Fermions at fillings 1/3, 4/9 and 3/4 of the lowest Landau level, with V₁ = 1, V₅ = 0.2 and V₇ = 0.2

Spin-polarized fermions on the infinite plane are confined to the lowest Landau level, with ν particles per flux quantum. A pair with relative angular momentum m costs Vₘ, with V₁ = 1, V₅ = 0.2 and V₇ = 0.2, and all others zero. We bound e, the least energy per particle, in this projected model.

Bounds are rounded outwards: lower ones down, and upper ones (the trial states' energies) up. Gaps and percentages come from the printed numbers.

The guiding centres Rⱼ have a structure factor s = ⟨|Σⱼ exp(ik·Rⱼ)|²⟩/N ≥ 0, averaged over angles and without the mean density's peak. Write x = k² and [f] = ∫s f exp(−x/2) dx. A particle has on average aₘ = 2ν − 2(−1)ᵐ + [Lₘ] ≥ 0 partners of relative angular momentum m, with Laguerre's Lₘ(x). The statistics make aₘ = 0 for even m. Pairs of holes can't be negative in number either, so aₘ ≥ 8 − 4/ν for odd m. With U = L₁ + 0.2L₅ + 0.2L₇ = 7/5 − (17/5)x + (31/10)x² − (3/2)x³ + (1/3)x⁴ − (11/300)x⁵ + (7/3600)x⁶ − (1/25200)x⁷, e = ½ΣVₘaₘ = 1.4ν + 1.4 + [U]/2. Since s ≥ 0, any W ≤ U has [W] ≤ [U]. A certificate is a W whose moment the constraints bound from below. Interval arithmetic proves each inequality for all x > 0.

Those are the pair constraints. For three-fermion operators O, ⟨O†O + OO†⟩ ≥ 0 gives matrix conditions on the same unknowns. T2 is for a pair with odd m and a hole with angular momentum j about it, up to some m + j. Its diagonal is aₘ/4 + [ψ] ≥ 1, where ψ = 2(i!/(i + l)!) xˡ Lᵢ⁽ˡ⁾(x)² exp(−x/2), i = min(m, j) and l = |m − j|. T1 is for three particles, up to some total angular momentum, and starts with 3a₁ + a₃ ≥ 16 − 16/(3ν).

ν = 1/3. No short certificate was found that gains much.

ν = 4/9. Use T2 for m = 1 and j = 4, with ψ = (1/12)x³(4 − x)² exp(−x/2). The optimum with pair constraints alone violates it, with a₁/4 + [ψ] = 0.437.
W = −2.046L₀ + 0.1245L₁ − 0.832L₂ − 0.159L₄ − 0.09L₆ + 0.2L₇ + 0.498ψ = −2.8025 + 1.3155x + 1.064x²/2 − 4.564x³/6 + 5.491x⁴/24 − 3.66x⁵/120 + 1.31x⁶/720 − 0.2x⁷/5040 + 0.498ψ ≤ U

x | 0.5 | 1 | 2 | 2.7 | 5.1 | 7 | 10 | 19
U | 0.307 | −0.101 | −0.721 | −1.540 | −4.634 | −4.842 | −8.314 | −576
W | −2.044 | −1.289 | −0.844 | −1.541 | −4.635 | −6.475 | −26.51 | −577

So [W] = −6.405 + 5.605ν + 0.2a₇ + 0.498(a₁/4 + [ψ] − 1), and e ≥ 91/45 − 1409/720 = 47/720.

ν = 3/4. Take W = U.

So [W] = −7/6 + (a₁ − 8/3) + 0.2(a₅ − 8/3) + 0.2(a₇ − 8/3), and e ≥ 2.45 − 7/12 = 28/15.

Upper bounds come from Hartree–Fock states. Uniform occupation gives 2νΣVₘ, and each density wave adds its direct energy less its exchange. Laughlin's 1/p state has aₘ = 0 for m < p, so its energy is at most the largest that the constraints then allow. Each crystal starts as named and is iterated towards self-consistency, which changes its pattern where marked. Four crystals that converged poorly are left out.

State | ν = 1/3 | ν = 4/9 | ν = 3/4
uniform occupation | 0.934 | 1.245 | 2.100
stripes | 0.493 (period 3.3) | 0.818 (period 3.3) | 1.969 (period 3.3)
triangular Wigner crystal | 0.501 | 0.750 | 1.983 (of holes)
triangular crystal of 2-particle bubbles | 0.484 (relaxed to a honeycomb) | 1.054 | 2.068 (of holes)
triangular crystal of 3-particle bubbles | 0.893 | – | –
Laughlin fluid | 0.541 (1/3) | – | –
triangular crystal of 4-particle bubbles | – | 1.183 | –
domains of Laughlin's 1/3 and 2/3 | – | 1.106 | –

Optimized lower bounds follow, first from the pair constraints up to a given m, and last with one group of them left out.

Constraints | ν = 1/3 | ν = 4/9 | ν = 3/4 | Time
m ≤ 7 | 0 | 0 | 1.866 | 0.01 s
m ≤ 11 | 0 | 0 | 1.866 | 0.03 s
m ≤ 15 | 0 | 0 | 1.866 | 0.03 s
m ≤ 19 | 0 | 0 | 1.866 | 0.04 s
pairs and T1 to 15 | 0 | 0.205 | 1.866 | 0.2 s
pairs and T2 to 4 | 0 | 0 | 1.866 | 0.05 s
pairs and T2 to 10 | 0.012 | 0.345 | 1.866 | 0.3 s
pairs and T1 to 15 and T2 to 16 | 0.025 | 0.395 | 1.866 | 1.3 s
m ≤ 19 without aₘ ≥ 0 | −0.715 | −0.129 | 1.866 | –
m ≤ 19 without hole pairs | – | – | 1.481 | –

With gaps relative to the best trial energy:
At ν = 1/3, 0.025 ≤ e ≤ 0.484 (95%); T1 and T2 close 5.2% of the gap that pairs leave.
At ν = 4/9, 0.395 ≤ e ≤ 0.750 (47%); T1 and T2 close 53% of the gap that pairs leave.
At ν = 3/4, 28/15 ≤ e ≤ 1.969 (5.2%); T1 and T2 add nothing visible to the pair constraints.

The first amplitudes at the relaxations' optima are uncertified. They're left out for ν = 1/3 and ν = 4/9.

m | 1 | 3 | 5 | 7
ν = 3/4: aₘ with pair constraints | 2.67 | 3.49 | 2.67 | 2.67
in the best trial state | 2.77 | 3.12 | 2.95 | 2.90